Boundary terms in a cluster bound for the t–J model on the distorted diamond chain at n = 2/3

Spin-½ electrons move on an infinite one-dimensional lattice with sites A, B and C in each cell, and the operators c are projected so that no site is doubly occupied. Each cell's bonds, with the far end's cell offset in brackets, are of two types:
  α (strong sides): A–B, C–A(1), with t = 1, J = 1
  β (weak sides): A–C, B–A(1), with t = 0.7, J = 0.49
Coordination numbers are 4 for A, and 2 for B and C.

  H = Σ_bonds [−t T_ij + J(S_i·S_j − (1/4) n_i n_j)],

with T_ij = Σ_σ (c†_iσ c_jσ + h.c.), n_i = n_i↑ + n_i↓ and S_i the spin at i. There are n = 2/3 electrons per site, or 2 per cell, and e is the ground-state energy per site.

Take the cluster A0 B0 C0 A1 B1 C1, with sites numbered 1 to 6 in that order. Sites are named by position, so B1 is site B of cell 1. Which equalities between the means of equivalent operators raise its lower bound on e most, starting from equal weights?

Bounds are rounded outwards (lower ones down, upper ones up). Gaps and percentages come from the printed numbers.

Averaging a ground state over the lattice's symmetries keeps its energy and gives equivalent terms equal means. The equivalent sites are B ~ C. So if a cluster operator h has the same total coefficient, for each type of term, as one cell of H − μ Σ n_i, then 3e − 2μ = ⟨h⟩, which is at least the lowest level λ of h over all sectors of particle number and Sᶻ. Each bound has its own best μ, and a cluster's means refer to a mixture of the lowest states of h with the right density. The cluster has the bonds α 12 34 45, β 13 24 46. Equal weights give
  h = −(2/3)(T_12 + T_34 + T_45) − (7/15)(T_13 + T_24 + T_46) + (2/3)(S_1·S_2 + S_3·S_4 + S_4·S_5) − (1/6)(n_1 n_2 + n_3 n_4 + n_4 n_5) + (49/150)(S_1·S_3 + S_2·S_4 + S_4·S_6) − (49/600)(n_1 n_3 + n_2 n_4 + n_4 n_6) − μ[0.5(n_1 + n_2 + n_3 + n_4 + n_5 + n_6)],
and e ≥ −0.8558 at μ ≈ 0.00. The largest sector has 90 states. Some of the means that should agree are (uncertified)
  T_12 0.545, T_34 0.487, T_45 0.552;
  S_1·S_2 −0.306, S_3·S_4 −0.107, S_4·S_5 −0.223;
  n_1 n_2 0.415, n_3 n_4 0.325, n_4 n_5 0.406;
  T_13 0.658, T_24 0.284, T_46 0.608;
  S_1·S_3 −0.118, S_2·S_4 −0.022, S_4·S_6 −0.125;
  n_1 n_3 0.278, n_2 n_4 0.443, n_4 n_6 0.333;
  n_1 0.666, n_4 0.642;
  n_2 0.721, n_3 0.572, n_5 0.742, n_6 0.656.

Upper bounds come from trial states. Uncorrelated sites, filled at random, have energy −149/1350. A Fermi sea with one fixed spin direction on each site (hardly any net spin) gives e ≤ −0.5342. Matrix-product states of bond dimension 16 and 40 give e ≤ −0.7609 and −0.7628. A gap is the distance from a lower bound to −0.7628, relative to the energy −149/1350 + 0.7628 ≈ 0.6524 gained over the uncorrelated sites.

If operators F and G are equivalent in the lattice, a multiple of F − G may be added to h, and the best one forces ⟨F⟩ = ⟨G⟩. We write S_ij = ½ c†_i σ c_j + h.c. (σ being the Pauli matrices). For the five types of operator whose means disagree most, among simple ones on up to three orbitals, imposing just the most violated relation gives
  n_2 T_13 − n_3 T_24, with mean 0.453: e ≥ −0.8341;
  T_13 − T_24, with mean 0.374: e ≥ −0.8348;
  S_3·S_24 − S_2·S_13, with mean 0.273: e ≥ −0.8345;
  T_36 − T_25, with mean 0.268: e ≥ −0.8534;
  n_4 T_13 − n_1 T_24, with mean 0.261: e ≥ −0.8436.
Each step below makes such trials and keeps the best, reoptimizing all coefficients. An arrow is a translation, and ~ another symmetry.
step | F | G | their sites | ⟨F⟩, ⟨G⟩ before | both after | lower bound | its rise as a share of the starting gap
1 | n_2 T_13 | n_3 T_24 | B0 A0 C0 ~ C0 B0 A1 | 0.577, 0.124 | 0.341 | −0.8341 | 23%
2 | S_2·S_34 | S_3·S_12 | B0 C0 A1 ~ C0 A0 B0 | −0.177, −0.454 | −0.234 | −0.8183 | 17%
3 | S_2·S_3 | S_5·S_6 | B0 C0 → B1 C1 | −0.203, −0.334 | −0.202 | −0.8154 | 3.1%
4 | n_2 T_36 | n_6 T_25 | B0 C0 C1 ~ C1 B0 B1 | 0.150, −0.015 | 0.045 | −0.8141 | 1.4%
5 | n_6 | n_3 | C1 → C0 | 0.772, 0.616 | 0.649 | −0.8126 | 1.6%
6 | n_4 n_5 | n_3 n_4 | A1 B1 ~ C0 A1 | 0.414, 0.356 | 0.368 | −0.8118 | 0.9%
7 | S_4·S_23 | S_1·S_23 | A1 B0 C0 ~ A0 B0 C0 | −0.207, −0.247 | −0.205 | −0.8109 | 1.0%
8 | n_1 n_2 n_3 | n_4 n_5 n_6 | A0 B0 C0 → A1 B1 C1 | 0.197, 0.162 | 0.171 | −0.8106 | 0.3%
9 | T_12 | T_45 | A0 B0 → A1 B1 | 0.556, 0.517 | 0.532 | −0.8099 | 0.8%

At step 2 the largest mismatch, 0.426 between n_3 T_12 and n_2 T_34, would have gained 0.0094, against 0.0158 for the one kept. Steps 1, 2, 3, 4, 7 and 8 bring in operators that h did not contain. Rounded to three decimals, the final certificate, at μ = 0.141, adds to h
  0.218(n_2 T_13 − n_3 T_24) + 0.39(S_2·S_34 − S_3·S_12) + 0.11(S_2·S_3 − S_5·S_6) + 0.108(n_2 T_36 − n_6 T_25) + 0.179(n_6 − n_3) + 0.117(n_4 n_5 − n_3 n_4) + 0.059(S_4·S_23 − S_1·S_23) + 0.202(n_1 n_2 n_3 − n_4 n_5 n_6) + 0.099(T_12 − T_45).
With 0, 1, 2, … electrons the lowest levels are about 0.00, −1.42, −2.52, −2.711, −2.712, −2.711, −2.46. The proved minimum gives e ≥ [−2.7122 + 0.141 × 2]/3 ≥ −0.8101. A separate certificate, not shown, has less rounded coefficients, and its own minimum over all particle numbers gives −0.8099.

Optimizing the weights of H's terms imposes 16 relations and gives −0.8097. Whole families add to that:
family | more relations | lower bound | share of that gap closed
+ n_k T_ij | 20 | −0.8088 | 1.9%
+ S_k·S_ij | 20 | −0.8088 | 1.9%
+ n_k S_i·S_j | 20 | −0.8088 | 1.9%
+ S_i·S_j | 2 | −0.8093 | 0.9%
+ T_ij | 2 | −0.8093 | 0.9%
+ the families on up to two orbitals together | 6 | −0.8089 | 1.7%
+ the families on up to three orbitals together | 72 | −0.8088 | 1.9%
The single families' largest mismatches at the optimized weights are n_4 T_36 −0.076 against n_4 T_25 −0.096; S_2·S_14 −0.081 against S_3·S_14 −0.095; n_1 S_2·S_3 −0.093 against n_4 S_5·S_6 −0.104; S_2·S_3 −0.242 against S_5·S_6 −0.253; T_36 −0.002 against T_25 −0.022.
The families n_i n_j and n_k n_i n_j, with eight relations in all, gain next to nothing alone and have no row. The last row took 0.3 s from a warm start, and the nine chosen relations reach 98% of its gain over their starting point.

The gap 0.0460 of the best bound splits among the terms of H by the difference of their uncertified means:
term | coefficient per site | mean in the bound | in the best trial state | part of the gap
T_ij on α bonds | −2/3 | 0.5293 | 0.5667 | −0.025
S_i·S_j on α bonds | 2/3 | −0.1957 | −0.2255 | −0.020
n_i n_j on α bonds | −1/6 | 0.3845 | 0.3736 | 0.002
T_ij on β bonds | −7/15 | 0.4505 | 0.2735 | 0.083
S_i·S_j on β bonds | 49/150 | −0.0584 | −0.0308 | 0.009
n_i n_j on β bonds | −49/600 | 0.3919 | 0.4264 | −0.003

Result: −0.8088 ≤ e ≤ −0.7628, a gap of 7.1%. The lower bound comes from adding the family n_k T_ij, by a separate certificate that is not shown. The best mean-field energy found, −0.5342, is too high by 0.2286 to 0.2746.